Flux 0 or π in the t–J model on a chain with four-rings and six sites per cell

Spin-½ electrons move on an infinite one-dimensional lattice with sites A, B, C, D, E and F in each cell, and the operators c are projected so that no site is doubly occupied. Each cell's bonds, with the far end's cell offset in brackets, are of four types:
  α: A–B, C–D
  β: A–D
  γ: A–F, D–E, A–E(1), F–D(1)
  δ: B–C
Coordination numbers are 4 for A and D, and 2 for B, C, E and F.

  H = Σ_bonds [−t T_ij + J(S_i·S_j − (1/4) n_i n_j)],

with T_ij = Σ_σ (c†_iσ c_jσ + h.c.), n_i = n_i↑ + n_i↓ and S_i the spin at i. Here t = 1 and J = 2. In a second model t has the opposite sign on A–B and D–E, in every cell. Which has the lower ground-state energy per site e, at n = 1/6, 1/3, 1/2, 2/3 and 5/6 electrons per site?

Bounds are rounded outwards (lower ones down, upper ones up). Gaps come from the printed numbers.

Only the product of signs around a ring matters. The mean diagonal element of the k-th power of the matrix −t_ij sums closed walks of k steps. For k = 2 to 6 it is 8/3, 0, 16, 0 and 332/3 in the first model, and 8/3, 0, 32/3, 0 and 140/3 in the second, so rings of four sites tell them apart.

Lower bounds come from Anderson's argument. In a symmetry-averaged state equivalent terms have equal means, so one cell of H − μ Σ n_i has the same mean as any cluster operator h with the same total coefficient for each type of term. That mean is at least the lowest level of h over all particle numbers. The equivalent sites are A ~ D, B ~ C and E ~ F. In the second model the symmetries may change signs of c, so within a type a hopping on a reversed bond counts with a minus sign. The coefficients are optimized on the sites A0 B0 C0 D0 E0, and then on A0 F0 A1 B1 C1 D1 E1 F1 E2, there with T_ij and S_i·S_j allowed on further pairs, in 3 s a point. Sites are named by position, so B1 is site B of cell 1. Upper bounds are from matrix-product states of bond dimension up to 56. The gap between the two is given relative to the energy that the upper bound gains over uncorrelated sites, filled at random.

For the first model at n = 1/2, with sites numbered from 1 as listed, the coefficients on five sites, at μ = −1.57, round to
  h = −0.46 T_12 − 1.54 T_34 − T_14 − 4 T_45 − T_23 + 0.02 S_1·S_2 + 3.98 S_3·S_4 + 2 S_1·S_4 + 8 S_4·S_5 + 2 S_2·S_3 − 0.1 n_1 n_2 − 0.9 n_3 n_4 − 0.5 n_1 n_4 − 2 n_4 n_5 − 0.5 n_2 n_3 − 0.39 n_1 + 3.53 n_4 + 0.39 n_2 + 2.75 n_3 + 3.14 n_5.
With 0, 1, 2, … electrons the lowest levels are about 0.00, −1.59, −3.101, −3.095, −3.087, −2.55. The proved minimum gives e ≥ [−3.1006 − 1.57 × 3]/6 ≥ −1.3018. A separate certificate, not shown, has less rounded coefficients, and its own minimum over all particle numbers gives −1.3014.

For the second, the coefficients on five sites, at μ = −1.87, round to
  h = 0.99 T_12 − 1.01 T_34 − T_14 + 4 T_45 − T_23 + 1.66 S_1·S_2 + 2.34 S_3·S_4 + 2 S_1·S_4 + 8 S_4·S_5 + 2 S_2·S_3 − 0.88 n_1 n_2 − 0.12 n_3 n_4 − 0.5 n_1 n_4 − 2 n_4 n_5 − 0.5 n_2 n_3 + 0.35 n_1 + 3.39 n_4 + 2.11 n_2 + 1.63 n_3 + 3.74 n_5.
The levels are about 0.00, −1.07, −2.072, −2.075, −2.078, −0.92. The proved minimum gives e ≥ [−2.0781 − 1.87 × 3]/6 ≥ −1.2814. A separate certificate with less rounded coefficients gives −1.2805.

The table's other lower bounds, including all those on 9 sites, come from separate certificates that are not shown. Unless stated otherwise, what follows uses the better lower bound in each row.
n | model | lower bound, 5 sites | lower bound, 9 sites | upper bound | uncorrelated sites | gap
1/6 | first | −0.4839 | −0.4806 | −0.4641 | −0.0185 | 3.7%
1/6 | second | −0.4554 | −0.3939 | −0.3857 | −0.0185 | 2.2%
1/3 | first | −0.9522 | −0.8632 | −0.8393 | −0.0741 | 3.1%
1/3 | second | −0.9033 | −0.7630 | −0.7523 | −0.0741 | 1.6%
1/2 | first | −1.3014 | −1.1236 | −1.0877 | −0.1667 | 3.9%
1/2 | second | −1.2805 | −1.0429 | −1.0294 | −0.1667 | 1.6%
2/3 | first | −1.5616 | −1.3255 | −1.2848 | −0.2963 | 4.1%
2/3 | second | −1.5897 | −1.3144 | −1.3093 | −0.2963 | 0.50%
5/6 | first | −1.7777 | −1.5211 | −1.4780 | −0.4630 | 4.2%
5/6 | second | −1.7947 | −1.5222 | −1.4936 | −0.4630 | 2.8%

The second energy minus the first lies, at
  n = 1/6: between −0.3939 + 0.4641 = 0.0702 and −0.3857 + 0.4806 = 0.0949, so the first model is lower.
  n = 1/3: between −0.7630 + 0.8393 = 0.0763 and −0.7523 + 0.8632 = 0.1109, so the first model is lower.
  n = 1/2: between −1.0429 + 1.0877 = 0.0448 and −1.0294 + 1.1236 = 0.0942, so the first model is lower.
  n = 2/3: between −1.3144 + 1.2848 = −0.0296 and −1.3093 + 1.3255 = 0.0162, so these bounds do not decide. The trial energies differ by −0.0245.
  n = 5/6: between −1.5222 + 1.4780 = −0.0442 and −1.4936 + 1.5211 = 0.0275, so these bounds do not decide. The trial energies differ by −0.0156.
The 5-site bounds already decide n = 1/6.